Ground-state energy of soft matter in 3 dimensions with the contact repulsion max(0, 1 − r/2.6)³

Identical classical particles lie in 3 dimensions at mean density 1, with the pair energy v(r) = max(0, 1 − r/2.6)³. They may coincide. Bound e₀, the infimum of the energy per particle e over all periodic configurations, with any cell and any number of particles in it.

Bounds are rounded outwards (lower ones down, upper ones up). Unless stated otherwise, gaps come from the printed bounds, and shares of the gap are rounded so that they add up.

Poisson summation gives, for any smooth and rapidly falling radial h,
e = [ĥ(0) − h(0)]/2 + ½ Σ n (v − h)(r) + ½ Σ m ĥ(k),
where n is the mean number of partners at distance r, m ≥ 0 is the Bragg intensity at |k| > 0 (1 for each reciprocal vector of a lattice), and transforms use exp(−2πik·x). The first term is Cohn and Kumar's bound if h ≤ v and ĥ ≥ 0. Numerically v̂(0) = 3.6811, and v̂ stays above −10⁻⁵ up to k = 4.

The best trial crystal from a wider scan, and four of its rivals, with each pair on a site costing v(0) = 1. Both v and e use the unrounded r, and e covers all shells, with the tail bounded.
crystal | per site | first three r (n) on other sites | v(r) | e, at most
body-centred tetragonal (c/a = 1.8) | 1 | 1.036 (4), 1.185 (8), 1.465 (4) | 0.218, 0.161, 0.0832 | 1.485814
fcc | 1 | 1.122 (12), 1.587 (6), 1.944 (24) | 0.184, 0.0591, 0.0160 | 1.48676
bcc | 1 | 1.091 (8), 1.26 (6), 1.782 (12) | 0.195, 0.137, 0.0312 | 1.48716
A15 | 2 | 1.26 (3), 1.409 (12), 1.543 (12) | 0.137, 0.0962, 0.0672 | 1.717
fcc | 2 | 1.414 (24), 2 (12), 2.449 (48) | 0.0949, 0.0123, 0.000194 | 1.717

A certificate of degree 3. With x = 0.5πr² and y = πk²/0.5, the transform takes x, x², x³ times e⁻ˣ to 1.5 − y, 3.75 − 5y + y², 13.125 − 26.25y + 10.5y² − y³ times 0.5^(−3/2) e⁻ʸ. So
h = (0.5881 + 0.0613x + 0.1976x² − 0.02084x³) e⁻ˣ has
ĥ = 0.5^(−3/2) (1.147525 − 0.50225y − 0.02122y² + 0.02084y³) e⁻ʸ.
Interval arithmetic proves h ≤ v and ĥ ≥ 0. It's nearly tight at r = 1.18 (v = 0.1629, h = 0.1627), r = 2.53 (v = 1.952×10⁻⁵, h = −9.484×10⁻⁸) and k = 0.72 (ĥ = 0.00072). With ĥ(0) = 3.2457 it gives e₀ ≥ 1.32.

Higher degrees, verified in the same way, with the best of five widths. Gaps are relative to the correlation energy, 0.3548, by which the upper bound undercuts the 1.8406 of uncorrelated particles. The shells (uncertified) are the first with a weight over 0.001 in the relaxed optimum, the cheapest n, m ≥ 0 that obey Poisson's formula to that degree. No configuration need have them.
degree | x/πr² | r (n) | k (m) | lower bound | gap | seconds (for that width)
3 | 0.5 | 1.177 (16.2), 2.527 (412) | 0.717 (0.27) | 1.334 | 43% | 0.05
7 | 0.5 | 1.096 (10.4), 1.625 (16), 2.296 (57.4) | 1.09 (9.93) | 1.4753 | 3.0% | 0.06
15 | 1 | 1.088 (9.54), 1.415 (5.7), 1.712 (8) | 1.082 (8.95), 1.408 (7.7) | 1.48450 | 0.37% | 0.09
27 | 0.8 | 1.092 (9.96), 1.499 (8.61), 1.862 (8.01) | 1.079 (8.78), 1.407 (8.01) | 1.484843 | 0.27% | 0.09
41 | 1 | 1.093 (9.96), 1.5 (8.7), 1.884 (10.1) | 1.079 (8.78), 1.407 (8.01) | 1.484850 | 0.27% | 0.2
So 1.484850 ≤ e₀ ≤ 1.485814.

The gap, from unrounded values, shell by shell in the best trial state:
shell | n or m | share of gap
r = 1.036 | 4 | 8.7%
r = 1.185 | 8 | 12.6%
r = 1.465 | 4 | 0.2%
k = 1.073 | 2 | 0.5%
k = 1.104 | 8 | 22.4%
k = 1.365 | 4 | 8.4%
Farther shells supply 47.2%.

The last h also proves e₀ ≥ 1.8028214ρ − 0.3179714 at every density ρ.